Proving Temple's hypothesis for ¹Σ⁺, ³Σ⁺ and ³Π in He₃H⁵⁺ (line, R = 0.8 bohr)

Two electrons move in the continuum around fixed nuclei: He(1), He(2), H and He(3) lie on a line in that order, with spacing R, where R = 0.8. In atomic units Ĥ = h₁ + h₂ + 1/r₁₂, with h = −∇²/2 − 2/r_He(1) − 2/r_He(2) − 1/r_H − 2/r_He(3). Energies omit the nuclear repulsion, 2·2/0.8 + 4/0.8 + 2/1.6 + 4/1.6 + 4/2.4 ≈ 15.417. The point group is C∞v, of whose rotations about the z axis only multiples of 45° are used to sort the states. In each of the sectors ¹Σ⁺ (totally symmetric), ³Σ⁺ and ³Π (transforming like x), the levels are E₀ ≤ E₁ ≤ …, with each multiplet counted once. How much repulsion must a bound on E₁ keep for Temple's inequality to bound E₀?

Bounds are rounded outwards (lower ones and ρ down, upper ones up). Gaps and widths come from the printed numbers, and the gaps are rounded up.

For a normalized ψ of K symmetrized correlated Gaussians, λ = ⟨Ĥ⟩ is an upper bound and r = (Ĥ − λ)ψ is the residual. If λ < ρ ≤ E₁, then (Ĥ − E₀)(Ĥ − ρ) ≥ 0, which gives Temple's E₀ ≥ λ − ‖r‖²/(ρ − λ). Even with half its kinetic energy, h is certified to stay above −9.7. So with T the electrons' kinetic energy and any s > 0, Ĥ + c ≥ (T + s)/2 for c = 19.4 + s/2. Dividing the product by Ĥ + c discounts the residual's short wavelengths, and gives the weighted bound E₀ ≥ λ − μ(ρ + c)/(ρ − λ) for a certified μ ≥ 2⟨r|(T + s)⁻¹|r⟩. Both norms are rounded up far enough to cover the rounding of λ.

The states of h below −1.81 are counted by the eigenvalues above 1 of its Birman–Schwinger kernel. Expanding that in 1540 Sturmians, with a bound on the rest, shows that eigenvalue number 16 is at most 0.955, so there are only 15: 7×σ + 3×π + δ. Gaussian orbitals |i⟩ approximate those, and 2×σ + 2×π more, marked °, allow for correlation. Bounds on their residuals prove h ≥ Σ eᵢ|i⟩⟨i| − 1.81(1 − P), where P projects on all 21. These are the main ones used below, with their radius about the centre of charge, their mean inverse distance from each kind of centre (which shows where they sit) and their e:

orbital | √⟨r²⟩ | ⟨1/r_He(1)⟩ | ⟨1/r_He(2)⟩ | ⟨1/r_H⟩ | ⟨1/r_He(3)⟩ | e
1σ | 0.845 | 1.45 | 2.14 | 1.21 | 0.67 | −6.979
2σ | 1.20 | 0.96 | 0.92 | 1.42 | 1.62 | −5.547
3σ | 1.35 | 1.38 | 1.20 | 0.97 | 1.12 | −4.247
1π | 1.35 | 0.75 | 0.94 | 0.85 | 0.62 | −3.549
4σ | 1.8 | 0.67 | 0.87 | 0.65 | 0.62 | −2.853
2π | 1.8 | 0.64 | 0.66 | 0.69 | 0.68 | −2.593
5σ | 2.1 | 0.59 | 0.69 | 0.93 | 0.74 | −2.531
6σ | 2.4 | 0.74 | 0.62 | 0.54 | 0.57 | −1.982
3π | 2.7 | 0.46 | 0.53 | 0.50 | 0.41 | −1.913
4π° | 1.9 | 0.83 | 0.86 | 0.80 | 0.68 | −1.201

Without repulsion a configuration has its bare energy, the sum of its e. A state with an electron outside P is only known to lie above −6.979 − 1.81 = −8.789, a ceiling on every bound from these orbitals. Bazley's projection restores part of the repulsion: by Cauchy–Schwarz, 1/r₁₂ is at least the operator that is (Q r₁₂ Q)⁻¹ on a set Q of configurations and 0 elsewhere, so that replacement lowers every level. A bound is set either by an eigenvalue of the matrix inside Q or by something left outside. Q starts from the lowest two configurations. Each later step adds the lowest one outside if that holds the bound down, and otherwise the one that gains most at that step. The first few give a certificate: with their bare energies D on a diagonal and a rounded matrix M ≥ Q r₁₂ Q, completing squares in D + M⁻¹ − x leaves as many negative ones as there are eigenvalues below x. That is done with the exact M⁻¹ and shown rounded, without terms under 0.0005, and rounding M and x can leave it a little below the table's row for the same configurations. The conclusions use each table's last row, and not these short certificates. Each table also shows how far below λ the two bounds on E₀ fall with that ρ, rounded up.

¹Σ⁺ has 9·10/2 (σ⊗σ) + 5·6/2 (π⊗π) + 1·2/2 (δ⊗δ) = 61 configurations. With K = 256 (31 s), λ = −12.687160, ‖r‖² = 0.275, s = 2, c = 20.4 and μ = 2.40×10⁻⁵.

added to Q | its bare energy | ρ set by | ρ | ρ − λ | Temple gap | weighted gap
nothing |  | 1σ 2σ | −12.526 | 0.161160 | 1.71 | 0.001173
(1σ)² | −6.979 − 6.979 = −13.958 | 1σ 2σ | −12.526 | 0.161160 | 1.71 | 0.001173
1σ 2σ | −6.979 − 5.547 = −12.526 | Q's matrix | −11.703 | 0.984160 | 0.280 | 0.000213
1σ 5σ | −6.979 − 2.531 = −9.510 | Q's matrix | −11.683 | 1.004160 | 0.274 | 0.000209
1σ 3σ | −6.979 − 4.247 = −11.226 | Q's matrix | −11.670 | 1.017160 | 0.271 | 0.000206
1σ 4σ | −6.979 − 2.853 = −9.832 | Q's matrix | −11.660 | 1.027160 | 0.268 | 0.000205
(2σ)² | −5.547 − 5.547 = −11.094 | Q's matrix | −11.653 | 1.034160 | 0.266 | 0.000203
all 61 |  | Q's matrix | −11.602 | 1.085160 | 0.254 | 0.000195

Dropping the repulsion already gives ρ > λ. For the first three, with x = −11.684:

rows of M | rows of M⁻¹, to four decimals | diagonal of D + M⁻¹ − x
0.958  −0.166  −0.025 | 1.0700  0.1464  0.0308 | −1.2040
−0.166  1.269  −0.266 | 0.1464  0.8292  0.1050 | −0.0128
−0.025  −0.266  2.135 | 0.0308  0.1050  0.4818 | 2.6558

The quadratic form is about 2.656(v₃ + 0.012v₁ + 0.040v₂)² − 1.204(v₁ − 0.121v₂)² + 0.0005v₂². Outside Q nothing is below 1σ 3σ at −11.226, so E₁ ≥ −11.684, against the table's −11.683.

³Σ⁺ has 9·8/2 (σ⊗σ) + 5·4/2 (π⊗π) = 46 configurations. With K = 256 (30 s), λ = −11.851814, ‖r‖² = 0.258, s = 5, c = 21.9 and μ = 2.12×10⁻⁵.

added to Q | its bare energy | ρ set by | ρ | ρ − λ | Temple gap | weighted gap
nothing |  | 1σ 3σ | −11.226 | 0.625814 | 0.413 | 0.000362
1σ 2σ | −6.979 − 5.547 = −12.526 | 1σ 3σ | −11.226 | 0.625814 | 0.413 | 0.000362
1σ 3σ | −6.979 − 4.247 = −11.226 | Q's matrix | −10.538 | 1.313814 | 0.197 | 0.000184
1σ 6σ | −6.979 − 1.982 = −8.961 | Q's matrix | −10.530 | 1.321814 | 0.196 | 0.000183
2σ 5σ | −5.547 − 2.531 = −8.078 | Q's matrix | −10.523 | 1.328814 | 0.195 | 0.000182
3σ 4σ | −4.247 − 2.853 = −7.100 | Q's matrix | −10.518 | 1.333814 | 0.194 | 0.000181
2σ 4σ | −5.547 − 2.853 = −8.400 | Q's matrix | −10.515 | 1.336814 | 0.193 | 0.000181
all 46 |  | Q's matrix | −10.493 | 1.358814 | 0.190 | 0.000178

Dropping the repulsion already gives ρ > λ. For the first three, with x = −10.531:

rows of M | rows of M⁻¹, to four decimals | diagonal of D + M⁻¹ − x
1.652  −0.183  0.008 | 0.6138  0.0765  0.0051 | −1.3812
−0.183  1.482  −0.217 | 0.0765  0.6938  0.0657 | −0.0012
0.008  −0.217  2.281 | 0.0051  0.0657  0.4446 | 2.0146

The quadratic form is about 2.015(v₃ + 0.003v₁ + 0.033v₂)² − 1.381(v₁ − 0.055v₂)² + 0.0009v₂². Outside Q nothing is below 1σ 4σ at −9.832, so E₁ ≥ −10.531, against the table's −10.530.

³Π has 9·5 (σ⊗π) + 5·1 (π⊗δ) = 50 configurations. With K = 256 (51 s), λ = −9.795296, ‖r‖² = 0.180, s = 5, c = 21.9 and μ = 5.58×10⁻⁵. This ψ also reaches ³Φ, which Bazley's bound puts above −8.789.

added to Q | its bare energy | ρ set by | ρ | ρ − λ | Temple gap | weighted gap
nothing |  | 1σ 2π | −9.572 | 0.223296 | 0.807 | 0.003081
1σ 1π | −6.979 − 3.549 = −10.528 | 1σ 2π | −9.572 | 0.223296 | 0.807 | 0.003081
1σ 2π | −6.979 − 2.593 = −9.572 | 2σ 1π | −9.096 | 0.699296 | 0.258 | 0.001022
2σ 1π | −5.547 − 3.549 = −9.096 | Q's matrix | −9.041 | 0.754296 | 0.239 | 0.000952
1σ 4π° | −6.979 − 1.201 = −8.180 | Q's matrix | −9.017 | 0.778296 | 0.232 | 0.000924
3σ 2π | −4.247 − 2.593 = −6.840 | Q's matrix | −9.015 | 0.780296 | 0.231 | 0.000922
2σ 3π | −5.547 − 1.913 = −7.460 | Q's matrix | −9.014 | 0.781296 | 0.231 | 0.000921
all 50 |  | Q's matrix | −9.008 | 0.787296 | 0.229 | 0.000914

Dropping the repulsion already gives ρ > λ. For the first three, with x = −9.042:

rows of M | rows of M⁻¹, to four decimals | diagonal of D + M⁻¹ − x
1.529  −0.147  −0.034 | 0.6594  0.0520  0.0169 | −0.8266
−0.147  1.906  −0.133 | 0.0520  0.5316  0.0416 | 0.0016
−0.034  −0.133  1.741 | 0.0169  0.0416  0.5779 | 0.5239

The quadratic form is about −0.827(v₁ − 0.063v₂ − 0.020v₃)² + 0.524(v₃ + 0.081v₂)² + 0.0014v₂². Outside Q nothing is below 1σ 3π at −8.892, so E₁ ≥ −9.042, against the table's −9.041.

Below, E₀ is enclosed by λ and the smallest gap. Separate Ritz calculations bound E₁ from above. The width of E₀'s enclosure is given relative to the ionization energy (the ion's ground energy, from a separate trial function, less this level's upper bound: −6.978 + 12.687 = 5.709 for ¹Σ⁺, −6.978 + 11.851 = 4.873 for ³Σ⁺, −6.978 + 9.795 = 2.817 for ³Π).

sector | leading configurations of E₀ → E₁ (uncertified) | E₀ | width | E₁ | E₁ − E₀
¹Σ⁺ | (1σ)² (94%) → 1σ 2σ (91%) | [−12.687355, −12.687160] | 0.0034% | [−11.602, −11.519] | [1.085, 1.169]
³Σ⁺ | 1σ 2σ (99%) → 1σ 3σ (98%) | [−11.851992, −11.851814] | 0.0037% | [−10.493, −10.442] | [1.358, 1.410]
³Π | 1σ 1π (98%) → 1σ 2π (97%) | [−9.796210, −9.795296] | 0.032% | [−9.008, −8.967] | [0.787, 0.830]

The second Ritz value of ψ's Gaussians, −10.440 in ³Σ⁺ and −8.963 in ³Π, is above E₁ and would be a false ρ. The lowest triplet is ³Σ⁺, as the same methods give ³Π ≥ −9.796210 and at least −8.789 in every other sector.